Bounds on the addition energy of an 11-site piece of the triangular lattice in the Hubbard model

The sites, with one orbital each, lie on a triangular grid:

   1
 2   3   4   5   6
   7   8       9
    10  11

The 17 nearest-neighbour bonds are 1–2–3–4–5–6, 7–8, 10–11, 1–3, 2–7, 3–7, 3–8, 4–8, 5–9, 6–9, 7–10, 8–10 and 8–11. The Hamiltonian is H = −t Σ hᵢⱼ + U Σ nᵢ↑nᵢ↓, where hᵢⱼ = Σσ (c†ᵢσ cⱼσ + h.c.) hops along a bond. Here t = −1 and U = 4, so energies are in units of |t|.

E(N) is the lowest energy of this finite lattice model with N electrons and any spin. We bound Δ = E(10) + E(8) − 2E(9).

Bounds are rounded outwards (lower ones down, upper ones up). Differences and percentages come from the printed numbers.

The one-electron levels are −2.104, −1.732, −1.630, −1 (twice), −0.772, 0, 0.726, 1.732, 2.152 and 3.628, so nine free electrons leave an open shell, with three in the two orbitals at −1.

energy | N = 8 | N = 9 | N = 10 | second difference
free electrons | −12.932 | −13.932 | −14.932 | 0.000
least interaction energy | 0 | 0 | 0 | 0
best determinant found (upper bounds) | −8.653 | −8.118 | −7.125 | 0.458
Lanczos vector (upper bounds) | −9.611 | −9.222 | −8.589 | 0.244

The Lanczos vectors have spins 0, 1/2 and 0. To prove Δ > 0, lower bounds on E(8) and E(10) must add up to more than 2×(−9.222) = −18.444. For each N we minimize ⟨H⟩ over moments for which ⟨A†B⟩ is a positive semidefinite matrix and ⟨A†(Σnᵢ − N)⟩ = 0, averaging over the four permutations of the sites that preserve H, and verify the dual solution in interval arithmetic. For N = 9 every multiplet has a member with total Sᶻ = ½, so that is fixed too. Rung 0 draws A and B from 1, cᵢσ, nᵢ, nᵢ↑nᵢ↓, cᵢ↑cᵢ↓ and the spins Sᵢ, and each later rung adds a family, all together with adjoints, spin-rotated images and i ↔ j.

rung | added | most moments | seconds | E(8) ≥ | E(9) ≥ | E(10) ≥ | Δ ≥ | Δ ≤
0 | – | 373 | 0.2 | −12.931 | −13.931 | −14.875 | −9.362 | 9.662
1 | nᵢ↓cᵢ↑ on the 11 sites | 533 | 0.4 | −11.155 | −10.984 | −10.477 | −3.188 | 3.768
2 | Sᶻᵢcⱼ↑ + S⁻ᵢcⱼ↓ on the 17 bonds | 1522 | 3.0 | −10.134 | −9.894 | −9.258 | −0.948 | 1.588
3 | Sᶻᵢcₖ↑ + S⁻ᵢcₖ↓ on the 16 pairs i, k two bonds apart | 3262 | 18 | −9.989 | −9.750 | −9.099 | −0.644 | 1.300

No rung decides the sign of Δ, which the trial states put at 0.244. The last brackets on the three energies are 0.378, 0.528 and 0.510 wide, which makes that on Δ 1.944 wide, or 797% of the trial states' |Δ|.

Rung 2 gives these bounds when it is told less about the sector.

rung 2 with | E(8) ≥ | E(9) ≥ | E(10) ≥ | Δ ≥ | Δ ≤
no condition on Sᶻ | −10.134 | −9.907 | −9.258 | −0.948 | 1.614
only ⟨Σnᵢ⟩ = N | −10.134 | −9.907 | −9.258 | −0.948 | 1.614

These are some of the last rung's uncertified moments, with the symmetry-averaged trial states' in brackets.

moment | N = 8 | N = 9 | N = 10
⟨n₁⟩ | 0.691 (0.664) | 0.806 (0.871) | 0.888 (0.883)
⟨n₂⟩ | 0.731 (0.727) | 0.824 (0.870) | 0.909 (0.897)
⟨n₃⟩ | 0.809 (0.840) | 0.879 (0.895) | 0.948 (0.914)
⟨n₄⟩ | 0.726 (0.734) | 0.795 (0.765) | 0.871 (0.873)
⟨n₅⟩ | 0.735 (0.745) | 0.803 (0.788) | 0.889 (0.860)
⟨n₆⟩ | 0.682 (0.662) | 0.801 (0.690) | 0.947 (1.028)
⟨n₇⟩ | 0.712 (0.734) | 0.783 (0.797) | 0.857 (0.822)
Σ⟨nᵢ↑nᵢ↓⟩ | 0.349 (0.446) | 0.550 (0.669) | 0.821 (0.949)

Around other electron numbers, rung 2 gives:

N | E(N) ≥ | E(N) ≤ | Δ ≥ | trial Δ | Δ ≤
5 | −8.157 | −7.866 | – | – | –
6 | −9.138 | −8.836 | −0.350 | 0.423 | 1.027
7 | −9.865 | −9.383 | −0.506 | 0.319 | 1.283
8 | −10.134 | −9.611 | −0.537 | 0.617 | 1.663
9 | −9.894 | −9.222 | −0.948 | 0.244 | 1.588
10 | −9.258 | −8.589 | −0.776 | 0.633 | 1.971
11 | −8.060 | −7.323 | −0.823 | 0.504 | 1.978
12 | −6.211 | −5.553 | −0.640 | 0.445 | 1.761
13 | −3.686 | −3.338 | – | – | –